Anticommutation bounds for Ising bonds with mixed axes in a field on a 12-site fragment of the triangular lattice

With Pauli matrices X, Y, Z on 12 sites, H is the sum of
XᵢXⱼ on i–j = 1–2, 1–4, 3–4, 3–7, 4–5, 4–7, 6–9, 8–9, 8–12, 9–10, 9–12
ZᵢZⱼ on i–j = 1–5, 2–5, 5–8, 6–10, 8–11, 11–12
−Zᵢ on every site
Bound its lowest eigenvalue E₀.

Bounds, including those on the stars' eigenvalues, are rounded outwards (lower ones down, upper ones up). Percentages come from the printed bounds.

The 29 terms alone give E₀ ≥ −29×1 = −29. If strings P anticommute in pairs, (Σ cP)² = Σ c². Split H into such groups, and add up their minima:
  X₁X₂ − Z₂ ≥ −√2
  X₁X₄ − Z₁ ≥ −√2
  X₃X₄ − Z₄ ≥ −√2
  X₃X₇ − Z₃ ≥ −√2
  X₄X₅ − Z₅ ≥ −√2
  X₄X₇ − Z₇ ≥ −√2
  X₆X₉ − Z₆ ≥ −√2
  X₈X₉ − Z₈ ≥ −√2
  X₈X₁₂ + Z₈Z₁₁ ≥ −√2
  X₉X₁₀ − Z₁₀ ≥ −√2
  X₉X₁₂ − Z₁₂ ≥ −√2
  the 7 terms left, one by one, ≥ −7
So E₀ ≥ −11×√2 − 7×1 ≥ −22.557.

Halving some terms between two groups does better:
  0.5X₁X₂ + Z₂Z₅ ≥ −√1.25
  0.5X₁X₂ − Z₂ ≥ −√1.25
  X₁X₄ − Z₁ ≥ −√2
  X₃X₄ − Z₄ ≥ −√2
  X₃X₇ − Z₃ ≥ −√2
  0.5X₄X₅ + Z₁Z₅ ≥ −√1.25
  0.5X₄X₅ − Z₅ ≥ −√1.25
  X₄X₇ − Z₇ ≥ −√2
  0.5X₆X₉ − Z₆ ≥ −√1.25
  0.5X₆X₉ − Z₉ ≥ −√1.25
  0.5X₈X₉ + Z₅Z₈ ≥ −√1.25
  0.5X₈X₉ + Z₈Z₁₁ ≥ −√1.25
  0.5X₈X₁₂ + Z₁₁Z₁₂ ≥ −√1.25
  0.5X₈X₁₂ − Z₈ ≥ −√1.25
  0.5X₉X₁₀ + Z₆Z₁₀ ≥ −√1.25
  0.5X₉X₁₀ − Z₁₀ ≥ −√1.25
  X₉X₁₂ − Z₁₂ ≥ −√2
  −Z₁₁ ≥ −1
So E₀ ≥ −12×√1.25 − 5×√2 − 1 ≥ −21.488.

Or split H into stars, each with the field on a site and half of each of its bonds. Their lowest eigenvalues are at least −1.803 for {1,12}, −1.582 for {2,6,10}, −1.415 for {3,7}, −2.237 for {4,8,9}, −2.55 for {5} and −2 for {11}, so E₀ ≥ −22.443.

From above, take a stabilizer state with Z₁ = Z₂ = Z₃ = Z₄ = Z₇ = Z₈ = Z₉ = Z₁₀ = Z₁₂ = +1 and Z₁Z₅ = Z₆Z₁₀ = Z₈Z₁₁ = −1. Then Z₂Z₅ = Z₁Z₅·Z₁·Z₂ = −1, Z₅Z₈ = Z₁Z₅·Z₁·Z₈ = −1, Z₁₁Z₁₂ = Z₈Z₁₁·Z₈·Z₁₂ = −1, Z₅ = Z₁Z₅·Z₁ = −1 (frustrated), Z₆ = Z₆Z₁₀·Z₁₀ = −1 (frustrated) and Z₁₁ = Z₈Z₁₁·Z₈ = −1 (frustrated). The other 11 terms average 0, as each anticommutes with one of these (X₁X₂ with Z₁, X₁X₄ with Z₁, X₃X₄ with Z₃, X₃X₇ with Z₃, X₄X₅ with Z₄, X₄X₇ with Z₄, X₆X₉ with Z₉, X₈X₉ with Z₈, …). So E₀ ≤ −15×1 + 3×1 = −12.

A Lanczos vector on 4096 states certifies E₀ ≤ −14.26943. Relative to that upper bound, the groups are 51% off, the stars 57% and the stabilizer state 16%. A moment bound minimizes ⟨H⟩ requiring only ⟨O†O⟩ ≥ 0, for O in the span of 1 and:
  the 36 single Paulis (93 moments after symmetry): E₀ ≥ −16.967, 19% off
  the 29 terms, knowing only which anticommute (Lovász): E₀ ≥ −21.368, 50% off
  the terms, with their true products (269 moments): E₀ ≥ −14.872, 4.2% off
  + all strings on a site or bond (1221 moments, 1 s): E₀ ≥ −14.27019, 0.0053% off
  + products of touching terms (1628 moments, 2 s): E₀ ≥ −14.26956, <0.001% off

Uncertified means of each type of term:
term | Lovász | last relaxation | a ground state
XX | −0.554 | −0.359 | −0.359
ZZ | −0.868 | −0.841 | −0.841
Z | 0.839 | 0.440 | 0.440